Effective mass along ∇x from the ground state's density, in a base-centred orthorhombic lattice with space group Aea2

In the infinite continuum, H = −∇² + (∇²√ρ)/√ρ has ground state √ρ, where

ρ = 1 − 0.8 C₁ + 0.5 C₂ − 0.5 C₃
C₁ = cos x cos y cos z
C₂ = cos x cos y sin z
C₃ = sin 2x sin y cos z

The coordinates are the phases of the reciprocal basis vectors, in which ∇² = ∂x² + 1.5∂y² + 2∂z². For small k along ∇x the lowest band is φ|k|². Bound φ = m/m*, which is also a mean-field condensate's superfluid fraction at this density.

Bounds and percentage ranges are rounded outwards (lower limits down, upper ones up). Percentages come from the printed numbers.

For periodic u, the state √ρ exp(iκ(x + u)) has energy κ²J, where J = ⟨ρ|∇(x + u)|²⟩ is a mean over the cell. The best u is exact to order κ², so φ = min J. Subdividing the cell proves 0.05 ≤ ρ ≤ 1.95, so φ ≥ 0.05. By Cauchy–Schwarz, any conserved current also gives a lower bound. A uniform one gives φ ≥ 1/⟨1/ρ⟩ ≥ 0.76, and straight streamlines (Leggett) the mean of each line's harmonic mean, φ ≥ 0.81. At fixed x, ρ averages to 1, so no u(x) improves on φ ≤ 1.

Any u has a residual r = ∇·ρ∇(x + u), and correcting it would lower J by exactly ⟨r (−∇·ρ∇)⁻¹ r⟩. Replacing ρ there by its extremes puts the minimum between J − R/0.05 and J − R/1.95, where R = ⟨r (−∇²)⁻¹ r⟩. These 19 waves are needed, with −∇²f = tf:

wave | t | mean square
f₁ = sin x cos y sin z | 4.5 | 1/8
f₂ = sin x cos y cos z | 4.5 | 1/8
f₃ = cos 2x sin y cos z | 7.5 | 1/8
f₄ = sin 2x | 4 | 1/2
f₅ = cos x sin 2y | 7 | 1/4
f₆ = sin 2x cos 2y | 10 | 1/4
f₇ = sin 2x sin 2z | 12 | 1/4
f₈ = sin 2x cos 2z | 12 | 1/4
f₉ = cos 3x sin 2y | 15 | 1/4
f₁₀ = cos x sin 2y sin 2z | 15 | 1/8
f₁₁ = cos x sin 2y cos 2z | 15 | 1/8
f₁₂ = sin 4x | 16 | 1/2
f₁₃ = sin 2x cos 2y sin 2z | 18 | 1/8
f₁₄ = sin 2x cos 2y cos 2z | 18 | 1/8
f₁₅ = sin 4x cos 2y | 22 | 1/4
f₁₆ = cos 3x sin 2y sin 2z | 23 | 1/8
f₁₇ = cos 3x sin 2y cos 2z | 23 | 1/8
f₁₈ = sin 4x cos 2z | 24 | 1/4
f₁₉ = sin 4x cos 2y cos 2z | 30 | 1/8

∇x·∇C₁ = −f₂, ∇x·∇C₂ = −f₁ and ∇x·∇C₃ = 2 f₃. So u = 0 has r = −0.5 f₁ + 0.8 f₂ − f₃ and R = 0.5²×(1/8)/4.5 + 0.8²×(1/8)/4.5 + 1²×(1/8)/7.5 ≈ 0.04139, giving 0.172 ≤ φ ≤ 0.979, which gains nothing from below. Next vary u in f₁, f₂ and f₃.

−∇·(C₁∇f₁) = (3/4) f₇ + (9/8) f₁₃
−∇·(C₂∇f₁) = (1/4) f₄ + (5/8) f₆ − (3/4) f₈ − (9/8) f₁₄
−∇·(C₃∇f₁) = (3/4) f₁₀ − (5/4) f₁₆
−∇·(C₁∇f₂) = (1/4) f₄ + (5/8) f₆ + (3/4) f₈ + (9/8) f₁₄
−∇·(C₂∇f₂) = (3/4) f₇ + (9/8) f₁₃
−∇·(C₃∇f₂) = (1/4) f₅ − (3/4) f₉ + (3/4) f₁₁ − (5/4) f₁₇
−∇·(C₁∇f₃) = (5/8) f₅ + (9/8) f₉ + (9/8) f₁₁ + (13/8) f₁₇
−∇·(C₂∇f₃) = (9/8) f₁₀ + (13/8) f₁₆
−∇·(C₃∇f₃) = f₁₂ − (11/8) f₁₅ + (3/2) f₁₈ − (15/8) f₁₉

With coefficients c₁, c₂ and c₃, J = 1 + 0.125 c₁ − 0.2 c₂ + 0.25 c₃ + 0.5625 c₁² + 0.5625 c₂² + 0.9375 c₃². Near its minimum, u = −0.11 f₁ + 0.18 f₂ − 0.13 f₃ has J ≈ 0.95863 and
r = −0.005 f₁ − 0.01 f₂ − 0.025 f₃ + 0.04975 f₄ − 0.0425 f₅ + 0.124375 f₆ − 0.1335 f₇ + 0.06675 f₈ − 0.1845 f₉ + 0.031875 f₁₀ − 0.0495 f₁₁ − 0.065 f₁₂ − 0.20025 f₁₃ + 0.100125 f₁₄ + 0.089375 f₁₅ + 0.174375 f₁₆ − 0.2815 f₁₇ − 0.0975 f₁₈ + 0.121875 f₁₉.
Then R ≈ 0.00316 (its largest parts being 18% from f₉, 14% from f₁₇ and 12% from f₆), so 0.895 ≤ φ ≤ 0.958. The best u has the symmetry of ∇x·∇ρ, and all such waves up to a cutoff give:

symmetrized waves in u | J ≤ | φ ≥ | φ ≤ | width/(1 − φ) | time
8 with t ≤ 7.5 | 0.959 | 0.900 | 0.957 | 124% | 5 ms
18 with t ≤ 15.5 | 0.957 | 0.923 | 0.956 | 72% | 1 ms
40 with t ≤ 24.5 | 0.9549 | 0.9460 | 0.9546 | 19% | 1 ms
89 with t ≤ 43.5 | 0.9544 | 0.9516 | 0.9543 | 5.9% | 2 ms
197 with t ≤ 75.5 | 0.95411 | 0.95357 | 0.95409 | 1.1% | 13 ms
437 with t ≤ 127.5 | 0.954051 | 0.953957 | 0.954048 | 0.20% | 19 ms

So 1.048165 ≤ m*/m ≤ 1.048266. Second order in ρ − 1 gives 1 − 0.04139, which is provably too high, by 9.9% to 11% of 1 − φ. Along ∇y, φ lies in [0.9506, 0.9508], so that direction is heavier. Along ∇z, φ lies in [0.9347, 0.9349], so that direction is heavier.

Changing the modulation gives:

ρ | second order | certified φ
1 − 0.4 C₁ + 0.25 C₂ − 0.25 C₃ | 0.9897 | [0.9894, 0.9895]
1 + 0.5 C₂ − 0.5 C₃ | 0.9764 | [0.9756, 0.9757]
1 − 0.8 C₁ − 0.5 C₃ | 0.9656 | [0.9625, 0.9626]
1 − 0.8 C₁ + 0.5 C₂ | 0.9753 | [0.9732, 0.9733]